Jaynes–Cummings–Hubbard model on the square bilayer at filling 1

Each site of the infinite square bilayer (one layer directly above the other) holds any number of photons a, and one two-level atom with lowering operator σ, so that n = a†a + σ†σ counts excitations. A site has 4 in-plane bonds and 1 interlayer bond.
H = −Σ_in-plane K_ij − 3 Σ_interlayer K_ij + Σ u_i, with K_ij = a_i†a_j + h.c. and u = −16σ†σ − 16(a†σ + σ†a).
Bound e, the lowest energy per site at mean density ⟨n⟩ = 1.

Bounds and percentage ranges are rounded outwards (lower ends down, upper ends up), and the tail's coefficients down. Gaps and other percentages come from the printed numbers.

Anderson's bound writes H as a sum of overlapping cluster Hamiltonians h, each at least its lowest level. A chemical potential handles the density: replacing u by v = u + 15n shifts e by 15. Each h conserves N = Σ n, so small N can be diagonalized (levels at or near the minimum are rounded down, to certified floors). For the tail of large N, h is bounded by a sum of one-site floors, since ±K_ij ≤ n_i + n_j, and a tangent to the lower polariton, −8 − √(64 + 256n), gives u ≥ −4489/204 − (256/51)n.
An in-plane bond has h = −K₁₂ + (1/7)(v₁ + v₂). On |σ, σ⟩, |a, σ⟩, |a, a⟩, |aσ, 0⟩, |a², 0⟩ (symmetrized) it is [−2/7, −(16/7)√2, 0, 0, 0; −(16/7)√2, 2, −(16/7)√2, −1, 0; 0, −(16/7)√2, 30/7, 0, −2; 0, −1, 0, 2, −(16/7)√2; 0, 0, −2, −(16/7)√2, 30/7]. For N = 0…6 the lowest levels are 0, −1.874, −3.3592, −3.305, −3.058, −2.697, −2.256. For whole n the floor is (152/357)n − 3.1436 ≥ 0.42n − 3.1436 on each end, so h ≥ 0.42N − 6.2872, which is at least −3.3472 from N = 7 on.
An interlayer bond has 3 times the h of an in-plane bond.
So e ≥ −15 + 2 × (−3.3592) + 1/2 × (−10.0776) ≥ −26.758.

Trial states bound e from above. The best Gutzwiller product of one-site states that was found has P(n = 1) > 0.999 with |⟨a⟩| = 0.01 and |⟨σ⟩| = 0.01. From its unrounded amplitudes, on-site energy −25.887 and hopping −0.001 give e ≤ −25.888. Products of clusters of 2 sites, holding all the interlayer bonds, give −26.047. Those of 4 sites, holding 1/4 of the in-plane bonds and all the interlayer bonds, give −26.070. A pair gas starts from n = 1 everywhere, each site in its lowest state, with energy −25.889. Exciting a bond to the normalized first-order correction to its two sites costs Δ = 19.82, with matrix element τ = 0.8378 and 2.513 on in-plane and interlayer bonds. Let ψ be the square root of a distribution that excites disjoint bonds with weight y² each, y = 0.041 and 0.12. As ψ ≥ 0 and no off-diagonal element of H is positive, other hops can be dropped, and a bond that is excited with probability w adds at most w(Δ − 2τ/y). The monomer–dimer recursion gives w ≥ 0.001615 and 0.01401. With 2 and 1/2 bonds per site that adds at most −0.222, so e ≤ −26.111.

In the table, a cluster's bonds first have equal weights within a class, each with its share of its ends. Then each u, n and bond gets its own weight. The chemical potential is optimized for every entry. Sectors up to the listed N (lower for a row's smaller clusters) are certified one by one, on symmetric states, which hold the lowest level by Perron–Frobenius. Gaps from the reweighted bounds to −26.111 are relative to T = 0.425, the size of the retained hopping energy in the pair gas.
clusters | sites | N ≤ | states in the largest sector | e ≥ (equal) | e ≥ (reweighted) | gap | seconds
bonds | 2, 2 | 18 | 37 | −26.757 | −26.757 | 152% | 0.2
pairs of adjacent bonds of one class + interlayer bonds | 3, 2 | 13 | 352 | −26.625 | −26.602 | 116% | 0.7
4-rings | 4, 4 | 16 | 2776 | −26.427 | −26.399 | 68% | 2

Once averaged over the lattice's symmetries, a state has the same ⟨n⟩, ⟨u⟩ and ⟨K⟩ throughout each class, and reweighting exploits that. The optimum of the equally weighted 4-rings has these uncertified averages:
part | averages | its best share of the class's u or K
α: 4 sites of degree 2 | ⟨n⟩ = 1.00, ⟨u⟩ = −25.238 | 0.14
4 in-plane bonds α–α | ⟨K⟩ = 0.34 | 0.25
β: 4 sites of degree 2 | ⟨n⟩ = 1.00, ⟨u⟩ = −25.216 | 0.86
2 in-plane bonds β–β | ⟨K⟩ = 0.26 | 0.75
2 interlayer bonds β–β | ⟨K⟩ = 0.39 | 1.00
After reweighting, ⟨u⟩ = −25.221 on sites, ⟨K⟩ = 0.34 on in-plane bonds and ⟨K⟩ = 0.34 on interlayer bonds. Leaving the weights of n, of u or of the bonds unoptimized gives −26.406, −26.422 or −26.427. With all weights free, also making equivalent sites agree on every P(n) up to n = 4 adds nothing visible. Thus −26.399 ≤ e ≤ −26.111, and the Gutzwiller bound is too high by 52% to 121% of T.

With the hopping scaled by s, using reweighted 4-rings:
s | e ≥ | Gutzwiller e ≤
1/4 | −25.916 | −25.888
1/2 | −26.002 | −25.888
3/4 | −26.157 | −25.888
5/4 | −26.754 | −26.045
3/2 | −27.245 | −26.521
2 | −28.648 | −28.031
As e is concave in s, the true hopping energy at s = 1 is at least (−27.245 + 26.111)/0.5 = −2.268 and at most (−26.111 + 25.916)/0.75 = −0.26.